7 repelling beads joined by 10 springs

Classical beads a to g move in three dimensions. Each of the springs ab, ad, af, bc, be, cd, cg, de, ef, eg has the energy r²/2, and each of the 21 pairs of beads adds 1/r³, r being their distance. Springs can cross. Enclose the lowest energy E₀.

Bounds are rounded outwards (lower ones down, upper ones up), the best c down, and energies in other dimensions up. Gaps come from the printed bounds.

For any w > 0, 1/r³ ≥ m(w) − wr²/2 with m = (5/2)(w/3)^(3/5), and equality at w = 3/r⁵. Giving each pair a weight w leaves Σ m(w) plus a quadratic form in the positions, with the matrix Ω = L − L(w), where L is the springs' graph Laplacian and L(w) that of the weights. So Ω ⪰ 0 proves E₀ ≥ Σ m(w).

Equal weights. The degrees are 3, 3, 3, 3, 4, 2, 2, and det(λ − L) = λ(λ − 3)(λ² − 5λ + 5)(λ³ − 12λ² + 44λ − 49). Its lowest nonzero root, 1.382, must cover the eigenvalue 7w of L(w), so w = 0.1974 (rounded down) and E₀ ≥ 10.25.

Paths. There are 10, 9, 2 pairs at graph distances D = 1, 2, 3. Try w = c/D⁵. By Cauchy–Schwarz a pair's r² is at most D times the sum of r² along a shortest path, so it loads each spring there by c/D⁴, shared equally among such paths. The loads, divided by c, are
ef eg: 1 + (7/3)/16 + (4/5)/81 = 1.1557
be de: 1 + 2/16 + (2/5)/81 = 1.1299
ab ad bc cd: 1 + (5/3)/16 + (3/5)/81 = 1.1116
af cg: 1 + (4/3)/16 + (3/5)/81 = 1.0907
Loads up to 1 keep Ω ⪰ 0, so c ≈ 0.8653. The unrounded c gives m ≈ 1.1857, 0.1482, 0.0439 and E₀ ≥ 13.27. Testing Ω directly allows c = 0.9171, for 13.74.

Free weights. E is convex in the Gram matrix of the beads, so its minimum in 6 dimensions is easy to find, and its unrounded distances give the best w, here rounded down.
pairs | D | r | w | m
ab ad bc cd | 1 | 1.323 | 0.739 | 1.07858
af cg | 1 | 1.309 | 0.781 | 1.11496
be de | 1 | 1.344 | 0.684 | 1.02968
ef eg | 1 | 1.327 | 0.728 | 1.06892
ac | 2 | 2.098 | 0.0737 | 0.27049
ae ce | 2 | 1.621 | 0.267 | 0.58556
bd | 2 | 1.584 | 0.3 | 0.62797
bf bg df dg | 2 | 1.913 | 0.117 | 0.35693
fg | 2 | 2.653 | 0.0228 | 0.13379
ag cf | 3 | 2.698 | 0.0209 | 0.12699
Ω has the diagonal 0.379, 0.304, 0.379, 0.304, 0.642, 0.213, 0.213, and exact elimination finds only the positive pivots 0.379, 0.124, 0.01, 0.003, 0.274, 0.001. So E₀ ≥ 14.6265. Weights of 14 digits (<0.01 s) give 14.635806, and with the best of 150 descents in 3D,
14.635806 ≤ E₀ ≤ 14.635807.

Relative to the upper bound, the gap is 30% with equal weights, 9.3% with paths, 6.1% with the best c and under 0.0001% with free weights. The relaxed optimum spans 3 dimensions (numerically), with Σx² = 5.72, 2.45, 1.25 along its principal axes. The best energies found in 1D (26.7781) and in 2D (16.1873) obey the same bound.